Electrons at fillings 2/11, 1/3 and 1/2 of the lowest Landau level, between two metal gates

Spin-polarized electrons on the infinite plane are confined to the lowest Landau level, with ν particles per flux quantum. Lengths are in magnetic lengths ℓ, and energies in e²/ℓ. Metal planes lie at distance 1 on both sides. The pair potential is v(r) = Σⱼ (−1)ʲ/√(r² + 4j²), summed over all integers j, with transform v̂(k) = 2π tanh(k)/k. We bound ε, the least interaction energy per particle less the uniform mean field, in this projected model.

Bounds are rounded outwards: lower ones and their terms down, and upper ones (the trial states' energies) up. Gaps and percentages come from the printed numbers.

The guiding centres Rⱼ have a structure factor s = ⟨|Σⱼ exp(ik·Rⱼ)|²⟩/N ≥ 0, averaged over angles and without the mean density's peak. Write x = k² and [f] = ∫s f exp(−x/2) dx. A particle has on average aₘ = 2ν − 2(−1)ᵐ + [Lₘ] ≥ 0 partners of relative angular momentum m, with Laguerre's Lₘ(x). The statistics make aₘ = 0 for even m. With U = v̂/(4π), ε = ε₀ + [U]/2, where ε₀ = −½∫U exp(−x/2) dx = −0.348409, rounded down. Since s ≥ 0, any W ≤ U has [W] ≤ [U]. A certificate is a W whose moment the constraints bound from below. Interval arithmetic proves each inequality for all x > 0.

Those are the pair constraints. For three-fermion operators O, ⟨O†O + OO†⟩ ≥ 0 gives matrix conditions on the same unknowns. T2 is for a pair with odd m and a hole with angular momentum j about it, up to some m + j. Its diagonal is aₘ/4 + [ψ] ≥ 1, where ψ = 2(i!/(i + l)!) xˡ Lᵢ⁽ˡ⁾(x)² exp(−x/2), i = min(m, j) and l = |m − j|. T1 is for three particles, up to some total angular momentum, and starts with 3a₁ + a₃ ≥ 16 − 16/(3ν).

ν = 2/11. Use T2 for m = 3 and j = 5, with ψ = (1/10)x²(10 − 10x + (5/2)x² − (1/6)x³)² exp(−x/2).
W = 0.386L₀ + 0.059L₁ + 0.014L₂ + 0.00325L₃ + 0.001ψ = 0.46225 − 0.09675x + 0.02375x²/2 − 0.00325x³/6 + 0.001ψ ≤ U

x | 0.5 | 1 | 1.7 | 4 | 7.4 | 10 | 14
U | 0.4305 | 0.3808 | 0.3308 | 0.2410 | 0.1822 | 0.1575 | 0.1335
W | 0.4174 | 0.3772 | 0.3295 | 0.2307 | 0.1810 | 0.1436 | 0.1182

So [W] = 0.6765 − 0.9245ν + 0.059a₁ + 0.003a₃ + 0.001(a₃/4 + [ψ] − 1), and ε ≥ −0.348409 + 0.254204 = −0.094205.

ν = 1/3. Use T2 for m = 1 and j = 2, with ψ = x(2 − x)² exp(−x/2). The optimum with pair constraints alone violates it, with a₁/4 + [ψ] = 0.851.
W = 0.375L₀ + 0.05195L₁ + 0.0089L₂ + 0.0011L₃ + 0.0046ψ = 0.43695 − 0.07305x + 0.0122x²/2 − 0.0011x³/6 + 0.0046ψ ≤ U

x | 0.5 | 1 | 2.3 | 4 | 5.5 | 7 | 12.1
U | 0.4305 | 0.3808 | 0.2994 | 0.2410 | 0.2093 | 0.1871 | 0.1435
W | 0.4060 | 0.3726 | 0.2993 | 0.2406 | 0.2090 | 0.1859 | 0.1347

So [W] = 0.6663 − 0.8739ν + 0.0508a₁ + 0.0011a₃ + 0.0046(a₁/4 + [ψ] − 1), and ε ≥ −0.34841 + 0.18750 = −0.16091.

ν = 1/2. Use T2 for m = 1 and j = 4, with ψ = (1/12)x³(4 − x)² exp(−x/2). The optimum with pair constraints alone violates it, with a₁/4 + [ψ] = 0.559.
W = 0.3588L₀ + 0.055025L₁ + 0.0057L₂ + 0.017L₃ + 0.0161ψ = 0.436525 − 0.117425x + 0.0567x²/2 − 0.017x³/6 + 0.0161ψ ≤ U

x | 0.5 | 1 | 2 | 2.9 | 4 | 5.4 | 7 | 10
U | 0.4305 | 0.3808 | 0.3141 | 0.2748 | 0.2410 | 0.2111 | 0.1871 | 0.1575
W | 0.3861 | 0.3519 | 0.3082 | 0.2746 | 0.2391 | 0.2108 | 0.1569 | −0.4106

So [W] ≥ 0.25519 + 0.0161(a₁/4 + [ψ] − 1) + 0.017(3a₁ + a₃ − 16/3), and ε ≥ −0.34841 + 0.12759 = −0.22082.

Upper bounds come from Hartree–Fock states. Uniform occupation gives νε₀, and each density wave adds its direct energy less its exchange. Laughlin's 1/p state has aₘ = 0 for m < p, so its energy is at most the largest that the constraints then allow. Two crystals that converged poorly are left out.

State | ν = 2/11 | ν = 1/3 | ν = 1/2
uniform occupation | −0.06334 | −0.1161 | −0.1742
stripes | −0.08420 (period 4.3) | −0.1422 (period 3.9) | −0.1964 (period 3.8)
triangular Wigner crystal | −0.08957 | −0.1497 | −0.1991
Laughlin fluid | −0.08739 (1/5 with quasiholes) | −0.1524 (1/3) | –
triangular crystal of 2-particle bubbles | – | – | −0.1931
domains of Laughlin's 1/3 and 2/3 | – | – | −0.1899

Optimized lower bounds follow, first from the pair constraints up to a given m, and last with one group of them left out.

Constraints | ν = 2/11 | ν = 1/3 | ν = 1/2 | Time
s ≥ 0 alone | −0.34841 | −0.3485 | −0.3485 | –
m ≤ 1 | −0.10874 | −0.1677 | −0.2280 | 0.02 s
m ≤ 3 | −0.09318 | −0.1615 | −0.2280 | 0.02 s
m ≤ 5 | −0.09093 | −0.1615 | −0.2280 | 0.02 s
m ≤ 7 | −0.09060 | −0.1615 | −0.2249 | 0.03 s
m ≤ 11 | −0.09057 | −0.1610 | −0.2247 | 0.05 s
m ≤ 15 | −0.09056 | −0.1609 | −0.2247 | 0.05 s
m ≤ 19 | −0.09055 | −0.1609 | −0.2247 | 0.07 s
pairs and T1 to 15 | −0.09055 | −0.1609 | −0.2174 | 0.1 s
pairs and T2 to 4 | −0.09055 | −0.1604 | −0.2239 | 0.07 s
pairs and T2 to 10 | −0.09055 | −0.1587 | −0.2124 | 0.2 s
pairs and T1 to 15 and T2 to 16 | −0.09050 | −0.1586 | −0.2119 | 0.8 s
m ≤ 19 without the statistics' zeros | −0.09056 | −0.1613 | −0.2275 | –
m ≤ 19 without aₘ ≥ 0 | −0.14608 | −0.1836 | −0.2248 | –

With gaps relative to the best trial state's gain over uniform occupation:
At ν = 2/11, −0.09050 ≤ ε ≤ −0.08957 (3.5%); T1 and T2 close 5.1% of the gap that pairs leave.
At ν = 1/3, −0.1586 ≤ ε ≤ −0.1524 (17%); T1 and T2 close 27% of the gap that pairs leave.
At ν = 1/2, −0.2119 ≤ ε ≤ −0.1991 (51%); T1 and T2 close 50% of the gap that pairs leave.

The first amplitudes at the relaxations' optima are uncertified, and 0 means under 0.0005.

m | 1 | 3 | 5 | 7
pseudopotential Vₘ | 0.0656 | 0.00786 | 0.00167 | 0.000462
ν = 2/11: aₘ with pair constraints | 0 | 0 | 0 | 0
with T1 and T2 | 0 | 0 | 0 | 0.55
in the best trial state | 0.01 | 0.09 | 0.46 | 1.08
ν = 1/3: aₘ with pair constraints | 0 | 0.38 | 4.96 | 0.88
with T1 and T2 | 0 | 1.43 | 2.50 | 1.40
ν = 1/2: aₘ with pair constraints | 0.17 | 4.65 | 1.55 | 0
with T1 and T2 | 0.71 | 3.20 | 2.05 | 1.23
in the best trial state | 1.17 | 2.58 | 1.99 | 1.50